Bound states of a tree with nine attractive vertices and one lead

The wires are AC, DF, DG, GH, HJ, KL, KM of length 1; AB, DE of length 2; AD, FI, IK of length 3. A half-infinite lead starts at H. A continuous ψ has the energy ∫ψ′² + Σαψ(vertex)², with α = −2 at E, F, G, I, K and M; α = −1 at B, J and L; α = 0 at A, C, D and H. Count the levels λ = −κ² below the continuum, and bound them.

Bounds on λ and κ are rounded outwards (lower ones down, upper ones up), and for the supersolution κ coth κℓ is rounded down and κ/sinh κℓ up. Percentages and factors come from the printed bounds, and are rounded up.

For given vertex values, named after the vertices, the least energy is approached with ψ linear on the wires and nearly constant on the leads:

11A²/6 − B²/2 + C² + 17D²/6 − 3E²/2 − 2F²/3 + 2H² − 4I²/3 + K²/3 − M² − AB − 2AC − 2AD/3 − DE − 2DF − 2DG − 2FI/3 − 2GH − 2HJ − 2IK/3 − 2KL − 2KM
= −(1/2)(B + A)² + (C − A)² + (4/3)(A − D/4)² − (3/2)(E + D/3)² − (M + K)² + (35/12)(D − 12F/35 − 12G/35)² − (106/105)(F + 18G/53 + 35I/106)² − (12/53)(G + 53H/12 − I/2)² + (77/12)(H − 6I/77 − 12J/77)² − (12/77)(J + I/2)² − (7/6)(I + 2K/7)² + (10/7)(K − 7L/10)² − (7/10)L².

With eight negative squares, there are exactly eight negative levels.

Cutting every wire at its midpoint lowers all levels, and forcing ψ = 0 at a vertex's neighbours raises the lowest. Either way, each attractive vertex is left at the centre of a star, whose κ solves one equation.

vertex | cut star | pinned star
B | κ[tanh(κ)] = 1, κ ≤ 1.2 | κ[coth(2κ)] = 1, κ ≥ 0.957
E | κ[tanh(κ)] = 2, κ ≤ 2.066 | κ[coth(2κ)] = 2, κ ≥ 1.99
F | κ[tanh(κ/2) + tanh(3κ/2)] = 2, κ ≤ 1.304 | κ[coth(κ) + coth(3κ)] = 2, κ ≥ 0.787
G | κ[2 tanh(κ/2)] = 2, κ ≤ 1.544 | unbound: Σ1/ℓ = 2 ≥ 2
I | κ[2 tanh(3κ/2)] = 2, κ ≤ 1.082 | κ[2 coth(3κ)] = 2, κ ≥ 0.994
J, L | κ[tanh(κ/2)] = 1, κ ≤ 1.544 | unbound: Σ1/ℓ = 1 ≥ 1
K | κ[2 tanh(κ/2) + tanh(3κ/2)] = 2, κ ≤ 1.059 | unbound: Σ1/ℓ = 7/3 ≥ 2
M | κ[tanh(κ/2)] = 2, κ ≤ 2.4 | κ[coth(κ)] = 2, κ ≥ 1.91

So −5.76 ≤ λ₁ ≤ −3.96.

For given vertex values, the least energy plus κ²∫ψ² is a quadratic form. Its matrix Q has the diagonal α + κ×(leads) + Σκ coth κℓ and the off-diagonals −κ/sinh κℓ. At κ = 2.01, (κ coth κℓ, κ/sinh κℓ) is (2.083, 0.549) for ℓ = 1; (2.011, 0.073) for ℓ = 2; (2.010, 0.010) for ℓ = 3. Rounded down and applied to (1, 1, 1, 1, 7, 1, 1, 1, 1, 1, 3, 2, 20), Q gives

A: 6.104×1 − 0.073×1 − 0.549×1 − 0.010×1 = 5.472
B: 1.011×1 − 0.073×1 = 0.938
C: 2.083×1 − 0.549×1 = 1.534
D: 8.187×1 − 0.010×1 − 0.073×7 − 0.549×(1 + 1) = 6.568
E: 0.011×7 − 0.073×1 = 0.004
F: 2.093×1 − 0.549×1 − 0.010×1 = 1.534
G: 2.166×1 − 0.549×(1 + 1) = 1.068
H: 6.176×1 − 0.549×(1 + 1) = 5.078
I: 2.020×1 − 0.010×(1 + 3) = 1.98
J: 1.083×1 − 0.549×1 = 0.534
K: 4.176×3 − 0.010×1 − 0.549×(2 + 20) = 0.44
L: 1.083×2 − 0.549×3 = 0.519
M: 0.083×20 − 0.549×3 = 0.013

Such a positive vector with no negative row (a supersolution) makes Q positive semidefinite, so λ₁ ≥ −4.0401. In general Q has one negative pivot for each level below −κ². Take the pivots from A to M.

At κ = 2.004 they are 6.09, 1.00, 2.03, 8.17, 0.0047, 2.04, 2.11, 6.02, 2.01, 1.03, 4.16, 1.01, 0.00012, and at 2.003 the negative one is M's −0.00091, so −4.0161 ≤ λ₁ ≤ −4.0120.
At κ = 2 they are 6.08, 1.00, 2.02, 8.15, 0.00068, 2.00, 2.07, 6.00, 2.00, 1.02, 4.15, 1.00, −0.0040, and at 1.999 the negative ones are E's −0.00031 and M's −0.0051, so −4.0000 ≤ λ₂ ≤ −3.9960.
At κ = 1.049 they are 3.48, 0.061, 1.08, 4.81, −0.933, 0.252, 0.460, 2.21, 0.064, 0.0045, 1.04, −0.333, 0.037, and at 1.048 the negative ones are E's −0.93, K's −5.6 and M's −0.57, so −1.1005 ≤ λ₃ ≤ −1.0983.
At κ = 1.011 they are 3.38, 0.025, 0.921, 4.69, −0.969, 0.185, 0.365, 1.68, −0.058, 0.042, 1.23, −0.264, 0.026, and at 1.01 the negative ones are E's −0.97, I's −0.062, L's −0.30 and M's −0.026, so −1.0222 ≤ λ₄ ≤ −1.0201.
At κ = 0.99 they are 3.33, 0.0052, 0.100, 4.41, −0.989, 0.140, 0.265, 0.853, −0.305, −0.074, 1.86, −0.084, 0.737, and at 0.989 the negative ones are C's −0.13, E's −0.99, I's −0.16, J's −0.065 and L's −0.089, so −0.9801 ≤ λ₅ ≤ −0.9781.
At κ = 0.95 they are 3.23, −0.033, 1.24, 4.52, −1.03, 0.078, 0.070, −7.17, 0.124, −0.545, 1.59, −0.184, 0.0069, and at 0.949 the negative ones are B's −0.034, E's −1.0, H's −8.9, J's −0.59, L's −0.19 and M's −0.00033, so −0.9025 ≤ λ₆ ≤ −0.9006.
At κ = 0.863 they are 3.03, −0.114, 1.05, 4.26, −1.10, −0.071, 0.753, 2.29, −0.227, −0.0051, 2.89, −0.034, 1.10, and at 0.862 the negative ones are B's −0.11, E's −1.1, F's −0.072, I's −0.23, J's −0.0091, L's −0.12 and M's −0.047, so −0.7448 ≤ λ₇ ≤ −0.7430.
At κ = 0.401 they are 2.14, −0.492, 0.695, 3.15, −1.46, −0.754, −0.072, 15.7, −0.923, 0.00041, −0.787, 1.26, −0.896, and at 0.4 the negative ones are B's −0.49, E's −1.5, F's −0.76, G's −0.073, I's −0.92, J's −0.00042, L's −0.40 and M's −0.89, so −0.16081 ≤ λ₈ ≤ −0.16000.

Against those upper bounds, κ² of the deepest cut stars overstates the binding energies by at most 44%, 6.9%, a factor of 2.2, a factor of 2.4, a factor of 2.5, 89%, 94% and a factor of 7.4, and the supersolution, with κ set just above the numerical ground state's, overstates the first by at most 0.71%.

With R the inverse of the zero-energy form's matrix, changing one α by −1/Rᵥᵥ makes that form singular, and a level passes through zero.

vertex | α | Rᵥᵥ | the count becomes
A | 0 | 3/4 | 9 for α < −4/3
B | −1 | −5/4 | 7 for α ≥ −1/5
C | 0 | 7/4 | 9 for α < −4/7 ≈ −0.571
D | 0 | 0 | 8 for every α
E | −2 | −2/3 | 7 for α ≥ −1/2
F | −2 | −12/7 | 7 for α ≥ −17/12 ≈ −1.42
G | −2 | −389/84 | 7 for α ≥ −694/389 ≈ −1.78
H | 0 | 0 | 8 for every α
I | −2 | −6/7 | 7 for α ≥ −5/6 ≈ −0.833
J | −1 | −557/84 | 7 for α ≥ −473/557 ≈ −0.849
K | −2 | 0 | 8 for every α
L | −1 | −10/7 | 7 for α ≥ −3/10 ≈ −0.300
M | −2 | −1 | 7 for α ≥ −1